Quantum bond vibrations in an acyclic C₁₃H₁₅⁻ skeleton

In a Su–Schrieffer–Heeger model without Coulomb terms, 14 π electrons in all, each of spin ½, move on 13 carbon atoms, bonded along 1–2–3–4–5–6–7–8–9–10–11, 2–13, 7–12. The one-electron matrix h has −t on each of the 12 bonds, and each t is the coordinate of its own untruncated oscillator, with the potential (t − 1)²/κ and the quantum ω. In units of an unstrained bond's hopping, κ = 0.4 and ω = 0.2. Enclose the ground energy E, counted from the free oscillators' zero-point energy.

Bounds are rounded outwards (lower ones down, upper ones up), and both terms of a bond's energy are rounded so as to lower it. The tables' gaps come from the printed numbers.

At t = 1, det(x + h) = x(x³ − 3x − 1)(x³ − 3x + 1)(x⁶ − 6x⁴ + 8x² − 2). The occupied Hückel levels are −2.053, −1.879, −1.532, −1.209, −0.570, −0.347, 0, which before rounding give −15.181. A Lewis structure that doubles 2–13, 3–4, 5–6, 7–12, 8–9, 10–11, at t = 1.4, gives E ≤ −6·2.4 = −14.4.

At any geometry the electrons' energy is at least −tr|X| + μ, with X = h − μ, and tr|X| ≤ tr(A + XA⁻¹X)/2 for every matrix A > 0. That is quadratic in the t's, so H lies above a set of softened harmonic oscillators. For μ = 0 and a diagonal A, each atom adds −A/2. A bond gains −ct², with c the mean of 1/A on its two atoms, and its ground energy is −c/(1 − κc) + (ω/2)(√(1 − κc) − 1).
A = 1.8, as in McClelland's bound, gives E ≥ −13·0.9 − 12(0.7143 + 0.0119) = −20.4144. Better, take A = 1.3 on the four atoms with one bond, 1.8 on the seven atoms with two bonds and 2.2 on the two atoms with three bonds:
one bond of type 1–2: c = 155/234, 1 − κc = 86/117, energy −0.9012 − 0.0143
three bonds of type 1–3: c = 175/286, 1 − κc = 108/143, energy −0.8102 − 0.0131
five bonds of type 2–2: c = 5/9, 1 − κc = 7/9, energy −0.7143 − 0.0119
three bonds of type 2–3: c = 50/99, 1 − κc = 79/99, energy −0.633 − 0.0107
So E ≥ −(4·1.3 + 7·1.8 + 2·2.2)/2 − 1·0.9155 − 3·0.8233 − 5·0.7262 − 3·0.6437 = −20.0475.

From above, relaxing the bonds to t = 1 + κp, with p the bond order, moves the levels to −2.54, −2.32, −1.94, −1.53, −0.82, −0.54, 0, at an elastic cost of 2.111. From the unrounded levels, that determinant gives E ≤ −17.260, and mixing in states with one phonon and one electron–hole pair gives E ≤ −17.306 (20 ms). The unrounded levels' HOMO–LUMO gap goes from 0.347 to 0.536. The tables give upper minus lower bound relative to the upper bound's gain over Hückel, here 2.125. The choice A = |X|, with μ at the Fermi level, makes the inequality exact at one geometry. At the relaxed one its diagonal is 0.96, 2.08, 1.54, 1.65, 1.63, 1.56, 2.01, 1.58, 1.62, 1.72, 1.23, 1.10, 0.96. The first two rows are worked above, and each later bound is a separate certificate with a full matrix A.
A | E ≥ | gap
a number | −20.4144 | 146%
by number of bonds | −20.0475 | 129%
|X| with every t ≈ 1.25 | no bound: the oscillators are unstable | undefined
|X| at the relaxed geometry | −17.557 | 12%
optimized (10 ms) | −17.536 | 11%

At the relaxed geometry the comparison potential touches the true one and is convex, so for classical nuclei that geometry is the global minimum (to 10⁻⁶ in energy). The optimized A leaves frequencies of 0.51, 0.69, 0.72, 0.74, 0.77, 0.79, 0.80, 0.83, 0.87, 0.88, 0.90, 0.90 times ω. Against the determinant it loses 0.276, 5.5% of that in the potential's minimum and 94.5% in zero-point energy, while the phonon admixture gains 0.046. Uncertified:
bonds | Hückel p | relaxed t | mean t in the lower bound
1–2, 2–13 | 0.64 | 1.26 | 1.26
2–3 | 0.41 | 1.15 | 1.15
3–4 | 0.79 | 1.33 | 1.32
4–5 | 0.51 | 1.18 | 1.19
5–6, 7–12 | 0.78 | 1.33 | 1.32
6–7 | 0.44 | 1.16 | 1.17
7–8 | 0.43 | 1.16 | 1.16
8–9 | 0.80 | 1.34 | 1.33
9–10 | 0.48 | 1.17 | 1.17
10–11 | 0.87 | 1.36 | 1.35

one change | range of relaxed t | E ≥, relaxed A | E ≥, optimized A | E ≤ | gap
ω = 0.03 | as above | −17.306 | −17.305 | −17.268 | 1.8%
ω = 0.3 | as above | −17.705 | −17.663 | −17.326 | 16%
ω = 0.5 | as above | −18.000 | −17.904 | −17.362 | 25%
ω = 1 | as above | −18.739 | −18.458 | −17.432 | 46%
κ = 0.1 | 1.04 to 1.09 | −15.778 | −15.776 | −15.708 | 13%
κ = 0.2 | 1.08 to 1.18 | −16.372 | −16.365 | −16.238 | 12%
κ = 0.3 | 1.11 to 1.27 | −16.964 | −16.952 | −16.771 | 11%
κ = 1.2 | 1.35 to 2.13 | unstable | −22.219 | −21.681 | 8.3%
κ = 1.5 | 1.41 to 2.43 | unstable | −23.994 | −23.360 | 7.8%